Casimir inequalities for the spin-(3/2, ½, 3/2) Heisenberg three-leg ladder

Each cell n ∈ ℤ has spins aₙ, bₙ and cₙ of lengths 3/2, ½ and 3/2 (ħ = 1), and

H = Σₙ [aₙ·aₙ₊₁ + bₙ·bₙ₊₁ + cₙ·cₙ₊₁ + aₙ·bₙ + bₙ·cₙ].

Bound the ground-state energy per cell, e, in exact rationals by adding angular momenta.

Bounds are rounded outwards (lower ones down, upper ones up), but a fraction's decimal after ≈ is rounded to the nearest. The gap and percentages come from the printed bounds, and the one after “at most” is rounded up.

Averaged over n, let x = ⟨aₙ·aₙ₊₁ + cₙ·cₙ₊₁⟩/2, y = ⟨bₙ·bₙ₊₁⟩ and z = ⟨aₙ·bₙ + bₙ·cₙ⟩/2, so that e = 2x + y + 2z. A block here is two groups of spins, with one coupling inside each and one between them. The pairs in a group of total length A add up to [A(A + 1) − Σs(s + 1)]/2, and groups of lengths A ≥ B have a scalar product in [−B(A + 1), AB]. A block's lowest level, averaged over its images under the lattice's symmetries, is a linear inequality on the means, and a linear program combines these.

Single bonds give x ≥ −15/4, y ≥ −3/4 and z ≥ −5/4, so e ≥ −15/2 − 3/4 − 5/2 = −43/4 = −10.75.

Blocks of three spins:
- a₂·(a₁ + a₃) ≥ −3/2×(3 + 1), so x ≥ −3 (the last optimum had −15/4).
- b₁·(c₁ + b₂) ≥ −½×(2 + 1), so y + z ≥ −3/2 (was −2).
- b₁·(a₁ + c₁) ≥ −½×(3 + 1), so z ≥ −1 (was −5/4).
Then e = 2x + (y + z) + z ≥ −6 − 3/2 − 1 = −17/2 = −8.5. An optimal point is x = −3, y = −1/2, z = −1.

Blocks of four spins:
- a₂·(a₁ + b₂ + a₃) ≥ −3/2×(7/2 + 1), so 2x + z ≥ −27/4 (was −7).
- b₁·(a₁ + c₁ + b₂) ≥ −½×(7/2 + 1), so y + 2z ≥ −9/4 (was −5/2).
- b₂·(b₁ + a₂ + b₃) ≥ −½×(5/2 + 1), so 2y + z ≥ −7/4 (was −2).
Then e = (2x + z) + (1/3)(y + 2z) + (1/3)(2y + z) ≥ −27/4 − 3/4 − 7/12 = −97/12 ≈ −8.0833. An optimal point is x = −35/12, y = −5/12, z = −11/12.

Blocks of five spins:
- b₂·(b₁ + a₂ + c₂ + b₃) ≥ −½×(4 + 1), so y + z ≥ −5/4 (was −4/3).
Then e = (2x + z) + (y + z) ≥ −27/4 − 5/4 = −8. An optimal point is x = −3, y = −1/2, z = −3/4. Such blocks of six gain nothing in x, y and z alone.

All two-group blocks of up to six among seven consecutive spins (ordered a₁, b₁, c₁, a₂, …), with 10 unknowns, stay at −8.

From above, take products of blocks in which two groups at full length are coupled to their least total spin. The projection theorem gives the moments, and a bond between blocks has their product. Periods of 1, 2 and 3 cells were searched.
- Single spins, repeated every two cells: point a₁, c₁, b₂ up and b₁, a₂, c₂ down. Then x = −9/4, y = −1/4 and z = −3/4, so e ≤ −25/4 = −6.25.
- Pairs: nothing lower was found.
- Up to five spins, repeated every two cells: couple b₁ + a₂ + c₂ (spin 7/2) with b₂ to total spin 3, pointing down, so that, for example, ⟨b₁·b₂⟩ = −9/28, ⟨a₂·b₂⟩ = −27/28, ⟨bᶻ₁⟩ = −27/56, ⟨aᶻ₂⟩ = −81/56 and ⟨bᶻ₂⟩ = 3/8; point a₁, c₁ up. Then x = −243/112, y = (−9/28 − 81/448)/2 = −225/896 and z = (−2×81/112 − 2×27/28)/4 = −27/32, so e ≤ −5625/896 ≈ −6.2779.

Numerically, weighted clusters of 8 spins certify e ≥ −8.383 (0.2 s for the best cluster tried), and a matrix-product state of bond dimension 32 certifies e ≤ −7.473 (2 s). The gap between the rational bounds −8 and −5625/896 is 1.72, about 23% of |e| ≈ 7.473. By the numerical bounds, the rational lower bound's own error is at most 31% of that gap.

The matrix-product state has x = −2.719, y = −0.284 and z = −0.875 (uncertified). Its excess over −8, which includes its own error, is the sum of each inequality's slack times its multiplier:

inequality | slack | multiplier | product
2x + z ≥ −27/4 | 0.437 | 1 | 0.437
y + z ≥ −5/4 | 0.091 | 1 | 0.091

These products, from the rounded means, add up to 0.528.

With coupling J on the z bonds, e = 2x + y + 2Jz. Other blocks then matter too:
- b₂·(b₁ + b₃) ≥ −½×(1 + 1), so y ≥ −1/2.

J | optimal x, y, z | e ≥
0 to 1 | −3, −1/2, −3/4 | −13/2 − (3/2)J
1 to 4 | −23/8, −1/4, −1 | −6 − 2J